Local-energy lower bounds in the ¹S sector of the two-electron ion with Z = 1.5

Two electrons move in continuous space around a fixed nucleus of charge 1.5. In atomic units,
H = p₁²/2 + p₂²/2 − 1.5/r₁ − 1.5/r₂ + 1/r₁₂.
The ¹S sector has L = 0, even parity and symmetry in the positions of 1 and 2. Its continuum starts at E∞ = −1.125, the 1s energy of the one-electron ion. Bound the bottom E₁ of its spectrum from below without knowing any higher level, with gaps relative to the binding energy B = E∞ − E₁.

Bounds and the final range are rounded outwards (lower ends down, upper ends up). Gaps come from the printed numbers.

Barta's inequality. Take φ = exp(−S), which needn't be normalizable. Writing ψ = φf gives ⟨H⟩ = ∫ |φ|² Σᵢ|∇ᵢf|²/(2mᵢ) + ⟨Hφ/φ⟩, so E₁ is at least the infimum of the local energy Hφ/φ = V + Σᵢ(ΔᵢS − |∇ᵢS|²)/(2mᵢ). The poles of the potential V cancel if S's slope in each distance is exactly that pair's reduced mass times its attraction, here 1 × 1.5 and −0.5 × 1. That gives S₀ = 1.5r₁ + 1.5r₂ − 0.5r₁₂ and, with θᵢ the angle at particle i,
Hφ/φ = −2.5 + 0.75 cos θ₁ + 0.75 cos θ₂.
This is least on a straight line, since a stationary triangle would need all three cosines' coefficients to share a strict sign. With particle 1, 2 or 3 in the middle it is −2.5, −2.5 or −1, so E₁ ≥ −2.5. Dropping the repulsion gives −2.25, which is better. From above, 154 Hylleraas terms give E₁ ≤ −1.46527, which sets the scale B ≈ 0.3403.

Cubic corrections. Take S = S₀ + P/(ℓ² + r₁² + r₂²) with ℓ = 2, where the cubic P leaves those slopes unchanged wherever two particles meet. Hφ/φ is concave in P, so the best P solves a convex problem. Its terms were dropped one at a time, always the one least missed on a sample of triangles. The table admits them in the reverse order, and gives the best bound so far:
term added | E₁ ≥ | gap/B
(r₁ + r₂)(r₁r₂ − r₁₂²) | −2.5 | 3.0
r₁₂² | −2.19 | 2.1
(r₁³ + r₂³) | −1.891 | 1.3
r₁₂³ | −1.887 | 1.2
[r₁r₂(r₁ + r₂ − r₁₂) + r₁₂(r₁² + r₂²)/2] | −1.767 | 0.89
(r₁² + r₂²) | −1.733 | 0.79
With all the terms, ℓ = 0.3 gives −1.869, ℓ = 0.7 gives −1.802 and ℓ = 5 gives −1.825.

Certificates. Clearing denominators turns Hφ/φ − E into a polynomial of degree 11, and its Bernstein coefficients are checked to be nonnegative on boxes of size and shape that cover all triangles, however large. With P's coefficients rounded, which can cost a little,
P = 0.41r₁₂² − 0.22(r₁ + r₂)(r₁r₂ − r₁₂²) proves E₁ ≥ −2.207;
P = 0.55r₁₂² − 0.33(r₁³ + r₂³) − 0.11(r₁ + r₂)(r₁r₂ − r₁₂²) proves E₁ ≥ −1.897;
P = 0.37(r₁² + r₂²) + 0.37r₁₂² − 0.65(r₁³ + r₂³) − 0.25r₁₂³ − 0.4(r₁ + r₂)(r₁r₂ − r₁₂²) + 0.49[r₁r₂(r₁ + r₂ − r₁₂) + r₁₂(r₁² + r₂²)/2] proves E₁ ≥ −1.739. On a few triangles, the local energy of S₀ compares as follows with that for the last P, whose three parts use the unrounded slopes:
r₁, r₂, r₁₂ | Hφ/φ for S₀ | S's three slopes | V | terms linear in S | quadratic term | Hφ/φ
0.7, 1.4, 0.7 | −2.50 | 1.49, 1.19, −0.276 | −1.79 | 2.18 | −1.98 | −1.59
0.7, 1.4, 1.4 | −1.66 | 1.50, 1.24, −0.184 | −2.50 | 2.59 | −1.66 | −1.57
0.7, 1.4, 2.1 | −1.00 | 1.57, 1.33, −0.206 | −2.74 | 2.83 | −1.56 | −1.47
1.4, 2.1, 2.8 | −1.33 | 1.42, 1.12, −0.0996 | −1.43 | 1.21 | −1.45 | −1.67
2.1, 2.8, 3.5 | −1.45 | 1.32, 1.04, −0.0543 | −0.96 | 0.74 | −1.33 | −1.55
4.2, 5.6, 7 | −1.45 | 1.31, 0.977, −0.0511 | −0.48 | 0.34 | −1.26 | −1.40

What holds the cubic bound down at ℓ = 2. The dual optimum (uncertified) is a distribution over the triangles where Hφ/φ is least, here with r₁ ≤ r₂. Each row merges nearby triangles and shows the heaviest:
weight | r₁, r₂, r₁₂
55% | 1.43, 1.43, 2.47
20% | 0.504, 0.642, 0.138 (flat)
16% | infinitely large, as ≈ 0 : 1.00 : 1.00 (flat)
6% | ≈ 0, 1.17, 1.17 (flat)
3% | infinitely large, as 1.00 : 1.00 : ≈ 0 (flat)
< 1% | all others

Higher degrees. Take S = S₀ + P/(ℓ² + r₁² + r₂²)ⁿ, with P of degree 2n + 1 and ℓ from a coarse scan:
n | coefficients | ℓ | E₁ ≥ | gap/B | seconds
1 | 6 | 2 | −1.733 | 0.79 | 0.3
2 | 23 | 2 | −1.5157 | 0.15 | 1
3 | 55 | 1 | −1.479 | 0.040 | 7
4 | 106 | 1 | −1.46838 | 0.0091 | 40
So −1.46838 ≤ E₁ ≤ −1.46527. The binding energy lies between 0.34027 and 0.34338.